Pairing of 24 active neutrons in the orbits above ⁴⁰Ca: quasi-spin bounds

Above a frozen core, the model keeps five levels (f7/2, p3/2, p1/2, f5/2, g9/2) at ε = 0, 2.1, 4, 6.5, 8.5 MeV, with room for Ω = 4, 2, 1, 3, 5 time-reversed pairs. All 24 neutrons are paired (seniority 0). With p_j pairs in level j, and S₊ = Σ S_j₊ creating a pair in any state,
H = 4.2 p₂ + 8 p₃ + 13 p₄ + 17 p₅ − G S₊S₋, G = 1.5 MeV.
Bound the lowest energy E in this sector.

Bounds are rounded outwards (lower ones down, upper ones up), and the terms that go into them to the safe side. Gaps come from the printed numbers, unless stated otherwise.

The levels are quasi-spins 2, 1, 1/2, 3/2, 5/2, with S_j₊S_j₋ = p_j(Ω_j − p_j + 1). The Fermi sea p = (4, 2, 1, 3, 2) gives E ≤ 89.4 − 1.5·(4·1 + 2·1 + 1·1 + 3·1 + 2·4) = 62.4. The total quasi-spin is ≤ 15/2, so its Casimir gives S₊S₋ ≤ 12·4 = 48 and E ≥ 89.4 − 1.5·48 = 17.4. The state φ that attains 48 fills each level to 4/5, and has energy (4/5)·140.4 − 72 ≤ 40.32.

Hole pairs as bosons. The full levels have Σ 2ε_jΩ_j = 140.4, and S₊S₋ = S₋S₊ + 9. Since Ω_j − p_j ≥ S_j₋S_j₊/Ω_j, Cauchy–Schwarz shows that each of the 3 missing pairs takes away at most z, for any z > 17 with G Σ Ω_j/(z − 2ε_j) ≤ 1. At z = 33.796 that sum is 1.5·(4/33.796 + 2/29.596 + 1/25.796 + 3/20.796 + 5/16.796) < 1, so E ≥ 140.4 − 13.5 − 3·33.796 ≥ 25.51.

Cauchy–Schwarz. Here the hole ordering S₊S₋ = S₋S₊ + 9 does better. With weights w = 0.201, 0.117, 0.069, 0.265, 0.348 of sum 1, S₋S₊ ≤ Σ S_j₋S_j₊/w_j, so H ≥ Σ f_j(p_j) − 13.5 with convex f_j:
f₁ = −(1.5/0.201)(p + 1)(4 − p), increments −14.93, 0, 14.93, 29.85
f₂ = 4.2 p − (1.5/0.117)(p + 1)(2 − p), increments 4.20, 29.84
f₃ = 8 p − (1.5/0.069)(p + 1)(1 − p), increments 29.74
f₄ = 13 p − (1.5/0.265)(p + 1)(3 − p), increments 7.34, 18.66, 29.98
f₅ = 17 p − (1.5/0.348)(p + 1)(5 − p), increments 4.07, 12.69, 21.31, 29.93, 38.55
The 12 smallest increments end at 29.85 (next: 29.93) and give p = (4, 2, 1, 2, 3), so E ≥ 0 + 8.4 + 8 + 9.018 + 16.517 − 13.5 ≥ 28.43.

Two-level pieces. Write H as a sum of four pieces, each with one step of the spectrum and a share of G, so that E is at least the sum of their minima. With q pairs above level k, a piece is tridiagonal in q, for two quasi-spins that Perron–Frobenius makes maximal.
k | piece | quasi-spins | q | lowest ≥
1 | 4.2 q − 0.255 S₊S₋ | 2, 11/2 | 8 to 11 | 23.160
2 | 3.8 q − 0.33 S₊S₋ | 3, 9/2 | 6 to 9 | 9.991
3 | 5 q − 0.48 S₊S₋ | 7/2, 4 | 5 to 8 | 6.921
4 | 4 q − 0.435 S₊S₋ | 5, 5/2 | 2 to 5 | −6.433
Piece 1 has diagonal (24.42, 29.385, 35.37, 42.375) and off-diagonal −0.255·(√108, √120, √66). Shifted by −23.160, its pivots are 1.26, 0.651, 0.232, 0.69 > 0.
Piece 2 has diagonal (12.9, 16.37, 21.16, 27.27) and off-diagonal −0.33·(√126, √160, √108). Shifted by −9.991, its pivots are 2.91, 1.66, 0.686, 0.13 > 0.
Piece 3 has diagonal (12.04, 15.6, 21.08, 28.48) and off-diagonal −0.48·(√126, √168, √120). Shifted by −6.921, its pivots are 5.12, 3.01, 1.29, 0.13 > 0.
Summing all four, E ≥ 33.63.

Barta. No off-diagonal element of H is positive, so E is at least the least local energy Hψ/ψ of any ψ > 0. With the amplitude Π x_j^p_j on each placement of the 12 pairs, Hψ/ψ = Σ 2ε_j p_j − G[12 + (Σ p_j/x_j)(Σ (Ω_j − p_j) x_j)]. For x = 1, 0.874, 0.768, 0.615, 0.497, the five lowest of the 29 fillings p and the highest are
(4, 2, 1, 3, 2): 89.4 − 1.5·(12 + 16.493·1.491) ≥ 34.51
(1, 2, 1, 3, 5): 140.4 − 1.5·(12 + 19.52883·3) ≥ 34.52
(4, 0, 0, 3, 5): 124 − 1.5·(12 + 18.939·2.516) ≥ 34.52
(4, 2, 0, 1, 5): 106.4 − 1.5·(12 + 17.975·1.998) ≥ 34.52
(4, 2, 1, 0, 5): 101.4 − 1.5·(12 + 17.651·1.845) ≥ 34.55
(2, 2, 1, 3, 4): 123.4 − 1.5·(12 + 18.517·2.497) ≥ 36.04
So E ≥ 34.51.

The projected BCS state (S₁₊ + 0.87 S₂₊ + 0.75 S₃₊ + 0.6 S₄₊ + 0.48 S₅₊)¹²|0⟩/12! has a squared norm of about 0.0701, the t¹² coefficient of (1 + t)⁴ (1 + 0.7569 t)² (1 + 0.5625 t) (1 + 0.36 t)³ (1 + 0.2304 t)⁵. It has ⟨p⟩ ≈ 3.64, 1.77, 0.849, 2.33, 3.41 and, from unrounded values, Σ 2ε_j⟨p_j⟩ ≤ 102.42878 and ⟨S₊S₋⟩ ≥ 44.851842, so E ≤ 102.42878 − 1.5·44.851842 ≤ 35.1511. Barta's least and greatest local energies Hψ/ψ for a converged ψ > 0 (29 components, 10 ms) give 35.1462 ≤ E ≤ 35.1463, with ⟨p⟩ ≈ 3.64, 1.77, 0.847, 2.32, 3.42. That upper bound is a gain of 27.2537 MeV on the sea, of which this projected state misses 0.018%.

The column G = 1.5 gives the gap from each lower bound above to 35.1463, as a share of that gain. The other two use their own gains, and retuned, unrounded bounds.
method | G = 0.375 | G = 1.5 | G = 6 | time
Casimir | 419% | 65% | 14% | <1 ms
bosons | 127% | 35% | 11% | 0.1 s
Cauchy–Schwarz | 14% | 25% | 22% | 50 ms
two-level pieces | 66% | 5.6% | 0.29% | 60 ms
Barta | 23% | 2.3% | 0.14% | 20 ms